Ising wheel of seven spins with a staggered mode

With Pauli matrices X, Y, Z, and no cut-off on the quanta, whose energy is the unit,
H = h + a†a + gV(a + a†), g = 0.3,
h = 0.5(X₁ + X₂ + X₃ + X₄ + X₅ + X₆ + X₇) + 0.25(Z₁Z₂ + Z₁Z₃ + Z₁Z₄ + Z₁Z₅ + Z₁Z₆ + Z₁Z₇ + Z₂Z₃ + Z₂Z₇ + Z₃Z₄ + Z₄Z₅ + Z₅Z₆ + Z₆Z₇),
V = Z₁ − Z₂ − Z₃ − Z₄ − Z₅ − Z₆ − Z₇.
Enclose the lowest energy E.

Bounds are rounded outwards (lower ones down, upper ones up). Gaps come from the printed numbers.

h has the lowest level −3.788. With |A|² = A†A, dropping |a + gV|² leaves h − 0.09V² ≥ −5.372, where
V² = 7 − 2(Z₁Z₂ + Z₁Z₃ + Z₁Z₄ + Z₁Z₅ + Z₁Z₆ + Z₁Z₇ − Z₂Z₃ − Z₂Z₄ − Z₂Z₅ − Z₂Z₆ − Z₂Z₇ − Z₃Z₄ − Z₃Z₅ − Z₃Z₆ − Z₃Z₇ − Z₄Z₅ − Z₄Z₆ − Z₄Z₇ − Z₅Z₆ − Z₅Z₇ − Z₆Z₇).
The bound ignores the commutators
C = [h, V] = −i(Y₁ − Y₂ − Y₃ − Y₄ − Y₅ − Y₆ − Y₇),
D = [V, C] = −2(X₁ + X₂ + X₃ + X₄ + X₅ + X₆ + X₇),
C†C = 7 − 2(Y₁Y₂ + Y₁Y₃ + Y₁Y₄ + Y₁Y₅ + Y₁Y₆ + Y₁Y₇ − Y₂Y₃ − Y₂Y₄ − Y₂Y₅ − Y₂Y₆ − Y₂Y₇ − Y₃Y₄ − Y₃Y₅ − Y₃Y₆ − Y₃Y₇ − Y₄Y₅ − Y₄Y₆ − Y₄Y₇ − Y₅Y₆ − Y₅Y₇ − Y₆Y₇).

Eigenstates have ⟨[H, Va]⟩ = ⟨(C − V)a − gV²⟩ = 0. Adding cg times this and its adjoint turns the square into |a + g(1 − c)V − gcC|², and leaves h − g²[(1 + c²)V² − c(1 − c)D + c²C†C]. Its lowest level, a lower bound on E for any c, is at least −5.355 at c = 0.03, −5.348 at 0.05, −5.346 at 0.1, −5.369 at 0.15 and −5.416 at 0.2 (near the best of eleven values tried, 50 ms in all). For c = 0.1 the operator is
h − 0.0909V² + 0.0081D − 0.0009C†C = −0.6426 + 0.4838(X₁ + X₂ + X₃ + X₄ + X₅ + X₆ + X₇) + 0.0018(Y₁Y₂ + Y₁Y₃ + Y₁Y₄ + Y₁Y₅ + Y₁Y₆ + Y₁Y₇ − Y₂Y₃ − Y₂Y₄ − Y₂Y₅ − Y₂Y₆ − Y₂Y₇ − Y₃Y₄ − Y₃Y₅ − Y₃Y₆ − Y₃Y₇ − Y₄Y₅ − Y₄Y₆ − Y₄Y₇ − Y₅Y₆ − Y₅Y₇ − Y₆Y₇) + 0.4318(Z₁Z₂ + Z₁Z₃ + Z₁Z₄ + Z₁Z₅ + Z₁Z₆ + Z₁Z₇) + 0.0682(Z₂Z₃ + Z₂Z₇ + Z₃Z₄ + Z₄Z₅ + Z₅Z₆ + Z₆Z₇) − 0.1818(Z₂Z₄ + Z₂Z₅ + Z₂Z₆ + Z₃Z₅ + Z₃Z₆ + Z₃Z₇ + Z₄Z₆ + Z₄Z₇ + Z₅Z₇).

The adiabatic bound works with the coordinate q = (a + a†)/2 instead. The zero-point energy of an oscillator of frequency κ gives a†a ≥ (1 − κ²)q² − (1 − κ)/2, and what is left can be minimized at each q. The lowest level of h + 0.6qV is concave in q, so it lies above its chords, and its slope is at most 4.2 in size. At q = 0, ±0.4, …, ±2.8 it is at least −3.788, −4.201, −5.116, −6.315, −7.692, −9.176, −10.722, −12.306. With κ = 0.05 the worst piece is −1.756 − 3.71q + 0.9975q² − 0.475, at q ≈ 1.860, so E ≥ −5.681. A finer and wider grid gives −5.672 at κ = 0.05, and a coherent state at q = 1.9 gives E ≤ −5.187.

Ritz gives −4.148 with 1 quantum, −4.423 with 2, −4.860 with 4, −5.198 with 8 and −5.2346910 with 16. From below, E ≥ x if every 128×128 pivot Fₙ = h + n − x − (n + 1)g²VFₙ₊₁⁻¹V is positive, where a completed square shows Fₙ ≥ n/2 for large n. With that and Ritz at 30 quanta, E is in [−5.2346973, −5.2346972] (0.3 s). Relative to the shift from h's level (≈ 1.45) the gaps are 9.5% (square), 7.7% (commutator) and 30% (adiabatic).

uncertified means | h | V² | D | C†C
lowest level at c = 0 | −2.17 | 35.54 | 7.87 | 4.48
at c = 0.1 | −2.06 | 36.76 | 7.48 | 4.79
Ritz state, with ⟨a†a⟩ ≈ 3.4 | −1.79 | 38.97 | 6.50 | 7.11

As g varies, with the lower bounds on the left:
g | square | commutator (c) | adiabatic (κ) | E | coherent state
0.075 | −3.830 | −3.821 (0.25) | −3.838 (0.9) | [−3.811, −3.810] | −3.787
0.15 | −3.974 | −3.940 (0.25) | −4.005 (0.6) | [−3.893, −3.892] | −3.787
0.225 | −4.331 | −4.276 (0.2) | −4.424 (0.2) | [−4.145, −4.144] | −3.983
0.3 | −5.372 | −5.346 (0.1) | −5.672 (0.05) | [−5.235, −5.234] | −5.187
0.45 | −10.299 | −10.292 (0.03) | −10.741 (0.05) | [−10.250, −10.249] | −10.240
0.6 | −17.846 | −17.843 (0.01) | −18.316 (0) | [−17.819, −17.818] | −17.810